Replacing the long-range repulsion in an acyclic C₁₂H₁₄ non-Kekulé diradical by a short-range lower bound

The molecule is C₁₂H₁₄, with the SMILES [CH2]C(=C)C=CC(C=C)=CC([CH2])=C. Its 12 carbons, numbered in that order, have one π orbital each, and the 11 bonds are 1–2–3, 4–5–6–7–8, 9–10–11, 2–4, 6–9 and 10–12. The Hamiltonian is H = −t Σ hᵢⱼ + U Σ nᵢ↑nᵢ↓ + Σ Vᵢⱼ(nᵢ − 1)(nⱼ − 1), where hᵢⱼ = Σσ (c†ᵢσ cⱼσ + h.c.) hops along a bond. Here t = 2.4 eV and U = 11.26 eV. The geometry is idealized as flat, with bonds of 1.4 Å and 120° angles; 1–2–4–5, 2–4–5–6, 4–5–6–7, 9–6–7–8, 5–6–9–10 and 6–9–10–12 are trans. The last sum has each pair of atoms once. At r Å apart, Vᵢⱼ is Ohno's form U/√(1 + (Ur/14.4)²) rounded to 0.01 eV, which at the shortest distances gives 7.59 eV at 1.40 Å, 5.25 eV at 2.425 Å and 4.68 eV at 2.80 Å.

E₀ is the lowest energy of this finite Pariser–Parr–Pople model with 12 π electrons. How much of the repulsion can a short-range model keep, while staying below it as an operator?

Bounds are rounded outwards (lower ones down, upper ones up), and the uniform repulsion W is rounded down. Errors come from the printed numbers.

Up to one-body terms the repulsion is ½Σᵢⱼ Vᵢⱼnᵢnⱼ, with Vᵢᵢ = U. Some of its rows are:
atom 1: 11.26, 7.59, 5.25, 5.25, 3.67, 2.87, 2.31, 2.20, 2.77, 2.20, 1.92, 2.02
atom 2: 7.59, 11.26, 7.59, 7.59, 5.25, 3.67, 2.87, 2.77, 3.28, 2.51, 2.20, 2.20
atom 3: 5.25, 7.59, 11.26, 5.25, 4.68, 3.28, 2.77, 2.87, 2.77, 2.20, 2.02, 1.92
atom 4: 5.25, 7.59, 5.25, 11.26, 7.59, 5.25, 3.67, 3.28, 4.68, 3.28, 2.77, 2.77
atom 5: 3.67, 5.25, 4.68, 7.59, 11.26, 7.59, 5.25, 4.68, 5.25, 3.67, 3.28, 2.87
atom 6: 2.87, 3.67, 3.28, 5.25, 7.59, 11.26, 7.59, 5.25, 7.59, 5.25, 4.68, 3.67

Put xᵢ = nᵢ − 1, so that Σxᵢ = 0; all eigenvalues below are on such neutral vectors. If V − W is positive semidefinite on them, dropping ½x·(V − W)x can only lower the energy. This is Onsager's argument, and it leaves the repulsion W and a one-body potential. The simpler model's ground state, tried in the full H, also gives an upper bound. A uniform on-site W can be as large as V's least eigenvalue, 1.810 eV, whose charge pattern is (0.07, −0.25, 0.12, 0.31, −0.39, 0.56, −0.29, 0.13, −0.39, 0.31, −0.08, −0.08). With W = 1.81 eV, the dropped term's mean in H's numerical ground state is spread over V's eigenvectors as follows.

eigenvalue v | ⟨x²⟩ along it | ½(v − 1.81)⟨x²⟩
1.810 | 0.7104 | 0.000
2.237 | 0.5914 | 0.126
2.355 | 0.5418 | 0.148
3.430 | 0.5409 | 0.438
4.083 | 0.4588 | 0.521
5.646 | 0.2209 | 0.424
5.881 | 0.2488 | 0.506
6.169 | 0.2379 | 0.519
9.530 | 0.1221 | 0.471
13.789 | 0.0834 | 0.500
21.706 | 0.0364 | 0.362

A small semidefinite program then chooses, for each of three ranges, a W that is positive semidefinite on neutral vectors and makes that mean nearly least, and V − W ⪰ 0 is checked exactly after rounding. The longest-ranged W is not shown. The table has each entry where some W isn't 0.

atom or pair | V | W on-site | W up to one bond
1 | 11.26 | 5.85 | 4.61
2 | 11.26 | 0.14 | 4.91
3 | 11.26 | 5.29 | 6.11
4 | 11.26 | 2.62 | 4.43
5 | 11.26 | 1.49 | 3.48
6 | 11.26 | 1.06 | 3.42
7 | 11.26 | 1.41 | 2.85
8 | 11.26 | 4.68 | 5.50
9 | 11.26 | 2.83 | 4.32
10 | 11.26 | 0.16 | 4.40
11 | 11.26 | 5.11 | 5.54
12 | 11.26 | 5.60 | 4.75
1–2 | 7.59 | 0 | 1.62
2–3 | 7.59 | 0 | 2.04
2–4 | 7.59 | 0 | 1.54
4–5 | 7.59 | 0 | 0.93
5–6 | 7.59 | 0 | 1.08
6–7 | 7.59 | 0 | 0.70
6–9 | 7.59 | 0 | 0.93
7–8 | 7.59 | 0 | 1.03
9–10 | 7.59 | 0 | 1.28
10–11 | 7.59 | 0 | 1.75
10–12 | 7.59 | 0 | 1.33

Each interacting model's energy is certified by Barta's inequality in Lieb's cone of spin-reflection-positive states, in about 5.3 s. The best determinant found, which breaks spin symmetry with |n↑ − n↓| up to 0.72, gives −21.437 eV, which is 1.367 eV above the last row's upper bound. Errors are measured from that bound, as shares of this correlation energy.

W | largest eigenvalue of V − W | dropped term's mean in H's state | Σ⟨nᵢ↑nᵢ↓⟩ in the simpler model | E₀ ≥ | E₀ ≤ | lower bound's error
none (Hartree) | 21.71 | 7.448 | degenerate | −32.234 | – | 690%
uniform on-site | 19.90 | 4.015 | 2.36 | −27.610 | −21.776 | 352%
on-site | 18.90 | 2.632 | 2.12 | −25.884 | −22.216 | 225%
up to one bond | 14.33 | 1.344 | 2.04 | −24.291 | −22.629 | 109%
up to two bonds | 7.75 | 0.715 | 1.96 | −23.565 | −22.753 | 56%
all of V | 0.00 | 0.000 | 1.90 | −22.805 | −22.804 | –

Cutting V off in the fluctuations x, while keeping the one-body potential, isn't safe. Taking U alone or U and the bonds' Vᵢⱼ as W leaves least eigenvalues of −9.45 and −10.91 eV in V − W, and gives energies of about −13.180 and −25.840 eV, the first of which is above E₀.